The fourth electron miniband of a CdTe/CdMgTe superlattice with seven layers in 17.5 nm

At zero in-plane momentum, an electron's envelope u(z) has H = −(d/dz) p (d/dz) + V, with p = (38.1/m) meV nm² for a relative mass m. These model layers repeat without end:

layer | material | d (nm) | V (meV) | m
1 | Cd0.7Mg0.3Te | 1 | 360 | 0.12
2 | CdTe | 3.5 | 0 | 0.1
3 | Cd0.9Mg0.1Te | 1.5 | 120 | 0.11
4 | Cd0.7Mg0.3Te | 1.5 | 360 | 0.12
5 | Cd0.9Mg0.1Te | 4 | 120 | 0.11
6 | Cd0.7Mg0.3Te | 2 | 360 | 0.12
7 | Cd0.9Mg0.1Te | 4 | 120 | 0.11

Enclose miniband 4 for all Bloch vectors, in meV.

All bounds are rounded outwards (lower ones down, upper ones up). Widths, gaps and percentages come from the printed bounds.

A free (Neumann) cut lets u jump, so it can only lower the levels. A hard (Dirichlet) one forces u = 0, and can only raise them. Neither leaves any dependence on the Bloch vector. Cutting all seven interfaces leaves boxes with levels V + p(jπ/d)², from j = 0 if free and j = 1 if hard. Here p ≈ 317.50, 381.00, 346.36, 317.50, 346.36, 317.50, 346.36 and pπ²/d² ≈ 3133.6, 306.96, 1519.3, 1392.7, 213.65, 783.40, 213.65. Rounded outwards, the free levels start 0, 120, 120, 120, 306 and the hard ones 307, 334, 334, 975, 975.

Cutting through the middles of layers 1, 4 and 6 leaves three wells.

between layers | lowest free levels ≥ | lowest hard levels ≤
1 and 4 | 66.6, 254.4, 518.6 | 115.0, 427.3, 877.7
4 and 6 | 174.6, 345.7 | 229.0, 554.6
6 and 1 | 168.7, 344.7 | 237.5, 588.4

Sorted, these put miniband 4 in [254.4, 427.3] and miniband 5 above 344.7, which doesn't separate them.

Each level is certified by a count. A layer's solution with end values u and w gives ⟨H − E⟩ = a(u² + w²) − 2buw, where q = √(|E − V|/p), a = pq cot qd and b = pq/sin qd (hyperbolic if E < V). Adding these forms gives an exact Schur complement, a cyclic matrix in which neighbouring interfaces couple by −b (the last by +b if u is antiperiodic). So the levels below E number Σ ⌊qd/π⌋, over layers with E > V, plus that matrix's negative pivots (Wittrick–Williams).

By Floquet theory the bottom of miniband 4 is the fourth antiperiodic level. At E = 298.2, with p and q unrounded in the later columns:

layer | E − V | q | qd | a | b
1 | −61.8 | 0.4412 | 0.441 | 337.84 | 307.43
2 | 298.2 | 0.8847 | 3.096 | −7456.10 | 7463.71
3 | 178.2 | 0.7173 | 1.076 | 134.08 | 282.31
4 | −61.8 | 0.4412 | 0.662 | 241.70 | 196.97
5 | 178.2 | 0.7173 | 2.869 | −889.09 | 923.15
6 | −61.8 | 0.4412 | 0.882 | 197.96 | 139.88
7 | 178.2 | 0.7173 | 2.869 | −889.09 | 923.15

From the interface before layer 1, the diagonal is −551.25, −7118.26, −7322.02, 375.78, −647.39, −691.13, −691.13 and the corner entry 923.15. These rounded entries have pivots −551, −6947, 697, 261, −796, 380, 1.2, of the same signs as the exact ones, so the count is 0 + 3 = 3 and the bottom is above 298.2.

The top of miniband 4 is the fourth periodic level. At E = 319.8:

layer | E − V | q | qd | a | b
1 | −40.2 | 0.3558 | 0.356 | 330.79 | 310.90
2 | 319.8 | 0.9162 | 3.207 | 5362.00 | −5373.35
3 | 199.8 | 0.7595 | 1.139 | 121.14 | 289.62
4 | −40.2 | 0.3558 | 0.534 | 231.39 | 201.94
5 | 199.8 | 0.7595 | 3.038 | −2530.99 | 2544.62
6 | −40.2 | 0.3558 | 0.712 | 184.69 | 146.10
7 | 199.8 | 0.7595 | 3.038 | −2530.99 | 2544.62

From the interface before layer 1, the diagonal is −2200.20, 5692.79, 5483.14, 352.53, −2299.60, −2346.30, −2346.30 and the corner entry −2544.62. These rounded entries have pivots −2200, 5737, 450, 166, −2545, 198, −2.5, of the same signs as the exact ones, so the count is 1 + 3 = 4 and the top is below 319.8.

Bisecting on the same count gives the levels for each choice of cut:

cut at | bottom ≥ | top ≤ | excess over the last row's width | time
every interface | 120 | 975 | 3888% | –
every barrier | 254.4 | 427.3 | 706% | 0.8 s
middle of layer 1 only | 280.9 | 349.8 | 221% | 0.1 s on average
middle of layer 2 only | 221 | 355 | 525% | –
middle of layer 3 only | 297.2 | 377.7 | 275% | –
middle of layer 4 only | 285.9 | 336.9 | 138% | –
middle of layer 5 only | 216 | 377 | 651% | –
middle of layer 6 only | 298.07 | 320.16 | 3.0% | –
middle of layer 7 only | 215 | 371 | 628% | –
no cut | 298.27 | 319.71 | – | 0.1 s

The free cut in layer 1 loses about 17 at the bottom. Adding γu² just after it and subtracting γu² just before it changes nothing in the uncut crystal, but makes the bound 292.87 at γ = 75, 298.27 at γ = 150 and 274.41 at γ = 300 meV nm. These γ are chosen from the uncut crystal's edge state, as about half, once and twice its p(du/dz)/u ≈ 150 there.

With no cut, the bottom is also at most 298.28 and the top at least 319.70, so the width lies in [21.42, 21.44]. Miniband 3 ends in [214.87, 214.88], so the gap below lies in [83.39, 83.41]. Miniband 5 starts in [379.27, 379.28], so the gap above lies in [59.56, 59.58].